⁶⁸Ni in the p3/2–f5/2–p1/2–g9/2 shell model with a surface delta force, spin 0

⁶⁸Ni is modelled as twelve neutrons outside an inert ⁵⁶Ni core, in the finite basis of the orbits 1p3/2, 0f5/2, 1p1/2 and 0g9/2 at ε = 0, 0.8, 1.1 and 3.5 MeV. They interact only through the surface delta force −4πA δ(Ω₁₂), with all radial integrals set to 1 and A = 0.25 MeV. Bound E, the lowest of the 814 levels with spin I = 0 and either parity.

Bounds are rounded outwards (lower ones down, upper ones up). Gaps come from the printed numbers, and each set of other percentages is rounded to sum to 100%, counting any unlisted rest.

Some diagonal elements of the interaction V, in MeV:
f5/2–f5/2, J = 0, 2, 4: −0.75, −0.17, −0.07
f5/2–p1/2, J = 2, 3: −0.30, 0
f5/2–g9/2, J = 2…7: 0, −0.06, 0, −0.14, 0, −0.37
p1/2–p1/2, J = 0: −0.25
p1/2–g9/2, J = 4, 5: 0, −0.23
g9/2–g9/2, J = 0, 2, 4, 6, 8: −1.25, −0.30, −0.16, −0.09, −0.05
Between J = 0 pairs in p3/2, f5/2, p1/2, g9/2, V ≈ [−0.50, −0.61, −0.35, −0.79; −0.61, −0.75, −0.43, −0.97; −0.35, −0.43, −0.25, −0.56; −0.79, −0.97, −0.56, −1.25].

Average over all determinants of (p3/2)⁴ (f5/2)⁶ (p1/2)². Pair counts times means of the unrounded V are 6·(−0.167) for p3/2–p3/2, 24·(−0.125) for p3/2–f5/2, 8·(−0.125) for p3/2–p1/2, 15·(−0.150) for f5/2–f5/2, 12·(−0.125) for f5/2–p1/2 and 1·(−0.250) for p1/2–p1/2. With Σε = 7, this centroid, taken without regard to spin, is −2.00.

H is the sum over 66 pairs of V + (ε₁ + ε₂)/11, whose lowest eigenvalues are at least −2.430 (J = 0⁺), −0.944 (J = 2⁺), −0.341 (J = 4⁺) and −0.216 (J = 3⁻). So E ≥ 66·(−2.430) ≥ −160.38. By Yang's bound one pair state holds at most 12·12/(2·22) = 36/11 pairs, so filling the multiplets gives E ≥ (36/11)·(−2.430) + (180/11)·(−0.944) + (324/11)·(−0.341) + (186/11)·(−0.216) ≥ −37.10.

Minimizing ⟨H⟩ over two-body density matrices that obey necessary conditions gives a lower bound. Coupled to good angular momentum, the matrix has 65 entries, with ⟨I²⟩ = 0. D, Q and G require ⟨O†O⟩ ≥ 0 for O = aa, a†a† and a†a, and T1 and T2 require ⟨O†O + OO†⟩ ≥ 0 for a†a†a† and a†a†a, in blocks labelled by the rank and parity of O. Where a row's optimum clearly violates a block not yet imposed, one is named.
conditions | blocks, largest size | E ≥ | gap | violated eigenvalue | time
D | 13, 6 | −93.7541 | 3309% | G(1⁺): −8.0 | 30 ms
DQ | 26, 6 | −54.7645 | 1891% | G(1⁺): −4.0 | 50 ms
DG | 29, 9 | −3.1818 | 15% | Q(0⁺): −0.011 | 0.1 s
DQG | 42, 9 | −3.0871 | 12% | T2(3/2⁺): −0.038 | 0.1 s
+T1 | 63, 16 | −2.9765 | 7.6% | T2(11/2⁺): −0.012 | 0.3 s
+T2 | 88, 50 | −2.7745 | 0.29% | – | 2 s
From above, seniority 0 (23 states, 20 ms) gives −2.5541 and diagonalization in the better parity sector (23,884 states, 2 s) gives −2.7666. So −2.7745 ≤ E ≤ −2.7666 MeV, with the lower bound from the +T2 row, whose own certificate isn't printed. Gaps to that upper bound are shares of 2.75 MeV, the depth of V's lowest eigenvalue.

In the trial state, the DQG certificate's squares make up its gap of 0.3205 MeV (G 51%, Q 49%). Of its 16 G blocks, these matter most. Listed, from unrounded values, are the lowest eigenvalue at the DQ optimum, the MeV lost if the block is dropped, its squares' value in the trial state, and the main transitions in its leading square (where that is well determined).
block | eigenvalue | loss | value | transitions
(1⁺) | −4.00 | 0.57 | 0.03 | –
(3⁺) | −3.01 | 0.19 | 0.04 | 29% f5/2→f5/2, 25% p1/2→f5/2, 20% f5/2→p1/2
(2⁻) | −2.23 | 0.13 | 0.01 | 96% g9/2→f5/2
(3⁻) | −1.85 | 0.13 | 0.02 | 67% g9/2→p3/2, 30% g9/2→f5/2
(5⁻) | −2.10 | 0.066 | 0.01 | 47% g9/2→p1/2, 35% g9/2→f5/2, 15% g9/2→p3/2
(4⁻) | −2.10 | 0.043 | 0.01 | 39% g9/2→p1/2, 35% g9/2→p3/2, 23% g9/2→f5/2
(2⁺) | −3.40 | 0.043 | 0.01 | 33% f5/2→p3/2, 21% p1/2→p3/2, 19% p3/2→f5/2

The orbits' occupations (uncertified), and the number of pairs in the fullest J = 0 state:
optimum | p3/2 | f5/2 | p1/2 | g9/2 | pairs
DQ | 2.55 | 3.45 | 1.00 | 5.00 | 26.68
DQG | 3.89 | 5.78 | 1.92 | 0.41 | 1.16
+T1 | 3.90 | 5.76 | 1.90 | 0.44 | 1.29
+T2 | 3.92 | 5.81 | 1.92 | 0.35 | 1.20
seniority 0 | 3.93 | 5.82 | 1.92 | 0.33 | 1.26
diagonalization | 3.92 | 5.82 | 1.92 | 0.34 | 1.19

With ⟨H⟩ ≤ −2.76 added, the last rung proves that the lowest state has, on average, 3.87 to 3.96 nucleons in p3/2, 5.73 to 5.88 in f5/2, 1.87 to 1.96 in p1/2 and 0.25 to 0.46 in g9/2. So f5/2 holds at least 0.12 fewer than the 6 of simple filling.